Density-matrix conditions for a C₉H₇ radical with two squares in the Hubbard model

The molecule is C₉H₇, with the SMILES [CH2]C1=C(C2=CC=C2)C=C1. Its nine carbons, numbered in that order, have one π orbital each, and the 10 bonds are 1–2–…–7, 8–9, 2–9, 3–8 and 4–7. The Hamiltonian is H = −t Σ hᵢⱼ + U Σ nᵢ↑nᵢ↓, where hᵢⱼ = Σσ (c†ᵢσ cⱼσ + h.c.) hops along a bond. Here t = 1 and U = 2, so energies are in units of t.

We bound E₀, the lowest energy of this finite lattice model with nine π electrons and any spin, by minimizing ⟨H⟩ under conditions that every two-electron density matrix obeys. The dual solutions are verified in interval arithmetic.

Bounds are rounded outwards (lower ones down, upper ones up, after a tiny safety margin that can shift even round values). Gaps, gains and their percentages come from the printed numbers.

The Hückel levels are ±2.396, ±1.889, ±0.698, ±0.448 and 0, so nine free electrons leave an open shell, with one in the orbital at 0. The best determinant found gives E₀ ≤ −6.7781 and a Lanczos vector of spin 1/2 over 15,876 determinants gives E₀ ≤ −7.3357, a correlation energy of 0.5576.

Averaged over spin rotations and the symmetry (5↔7), the one- and two-electron density matrices have 1218 distinct entries, which fix ⟨H⟩ and are tied by ⟨Σnᵢ⟩ = 9 and ⟨c†c(Σnᵢ − 9)⟩ = 0. Condition D asks for ⟨A†A⟩ ≥ 0 for every combination A of products cc, which gives blocks of 45 singlet and 36 triplet pairs. Alone, it lets all 36 electron pairs take the ground state of two electrons with the one-body terms divided by 8. That energy is at least −0.5483 for a singlet and −0.5358 for a triplet, so E₀ ≥ 36×(−0.5483) = −19.7388. This puts 7.34 electrons in one orbital.

Q does the same for c†c†, and G for c†c less a constant, with 81 charge and 81 spin operators. T1 and T2 ask for ⟨A†A + AA†⟩ ≥ 0 with A made of ccc or of c†cc, in which three-electron terms cancel. Here their terms lie on at most two atoms or on one of the 14 connected triples. Symmetry splits the blocks further.

conditions | largest block | seconds | E₀ ≥ | gap/correlation energy
DQ | 37 | 1.8 | −8.449 | 200%
DG | 65 | 4.0 | −7.513 | 32%
DQG | 65 | 4.5 | −7.4817 | 26%
DQG + T1 | 79 | 6.6 | −7.4219 | 15%
DQG + T2 terms within a bond | 65 | 5.4 | −7.4817 | 26%
DQG + T2 terms on any two atoms | 179 | 7.2 | −7.4338 | 18%
DQG + T1 + T2 | 245 | 17 | −7.3826 | 8.4%
DQG at Sᶻ = ½, without the spin average | 129 | 54 | −7.4361 | 18%

The optima found violate the missing conditions by these lowest eigenvalues, for A with a unit vector of coefficients over distinct products of spin orbitals.

optimum | Q (singlet, triplet) | G (charge, spin) | T1 (spin ½, 3/2) | T2 (spin ½, 3/2)
D | −3.4, −3.4 | −11, −26 | −2.8, −2.2 | −15, −15
DQ | imposed | −0.34, −0.34 | −0.069, −0.037 | −0.38, −0.29
DG | −0.044, −0.0049 | imposed | −0.037, −0.016 | −0.053, −0.021
DQG | imposed | imposed | −0.014, −0.015 | −0.017, −0.021
DQG + T1 | imposed | imposed | imposed | −0.010, −0.0097

A most violated T2 operator at the DQG optimum has 0%, 78% and 22% of its weight on one, two and three atoms. Of the 0.0991 that T1 and T2 gain together, T1 alone brings 60% and T2 within bonds 0%. Taking one block out of DQG lowers its unrounded bound by 0.161 for G's spin block, 0.069 for G's charge block, 0.028 for D's singlets and 0.028 for Q's singlets, and by under 0.001 for D's triplets or Q's triplets. Some of the uncertified optimal moments compare with the symmetry-averaged trial state's as follows.

moment | DQ | DQG | all five | trial state
⟨n₁↑n₁↓⟩ | 0.083 | 0.136 | 0.139 | 0.140
⟨n₂↑n₂↓⟩ | 0.090 | 0.164 | 0.171 | 0.174
⟨n₃↑n₃↓⟩ | 0.093 | 0.158 | 0.170 | 0.177
⟨n₄↑n₄↓⟩ | 0.101 | 0.162 | 0.172 | 0.178
⟨n₅↑n₅↓⟩ | 0.066 | 0.113 | 0.122 | 0.127
⟨h₁₂⟩ | 1.617 | 1.553 | 1.565 | 1.578
⟨h₂₃⟩ | 0.563 | 0.627 | 0.632 | 0.613
⟨h₂₉⟩ | 0.669 | 0.742 | 0.727 | 0.727
⟨h₃₄⟩ | 1.390 | 1.303 | 1.337 | 1.360
⟨h₃₈⟩ | 0.741 | 0.834 | 0.812 | 0.801
⟨S₁·S₂⟩ | −0.837 | −0.416 | −0.412 | −0.415
⟨S₂·S₃⟩ | −0.109 | −0.070 | −0.068 | −0.057
⟨S₂·S₉⟩ | −0.155 | −0.098 | −0.091 | −0.091
⟨S₃·S₄⟩ | −0.619 | −0.286 | −0.296 | −0.298
natural occupation 4 | 1.907 | 1.807 | 1.807 | 1.834
natural occupation 5 | 1.000 | 1.000 | 1.000 | 1.000
natural occupation 6 | 0.093 | 0.193 | 0.193 | 0.166

As U varies, the first three rungs give these lower bounds.

U | best determinant | trial spin | E₀ ≤ | DQ | DG | DQG | last gap/correlation energy
−4 | −21.238 | 1/2 | −22.167 | −144.001 | −23.585 | −23.506 | 144%
1 | −8.748 | 1/2 | −8.919 | −9.381 | −8.972 | −8.961 | 25%
2 | −6.7781 | 1/2 | −7.3357 | −8.449 | −7.513 | −7.4817 | 26%
4 | −4.390 | 1/2 | −5.145 | −7.212 | −5.564 | −5.511 | 48%
8 | −2.416 | 1/2 | −3.074 | −5.770 | −3.580 | −3.544 | 71%
16 | −1.239 | 1/2 | −1.652 | −4.272 | −2.050 | −2.035 | 93%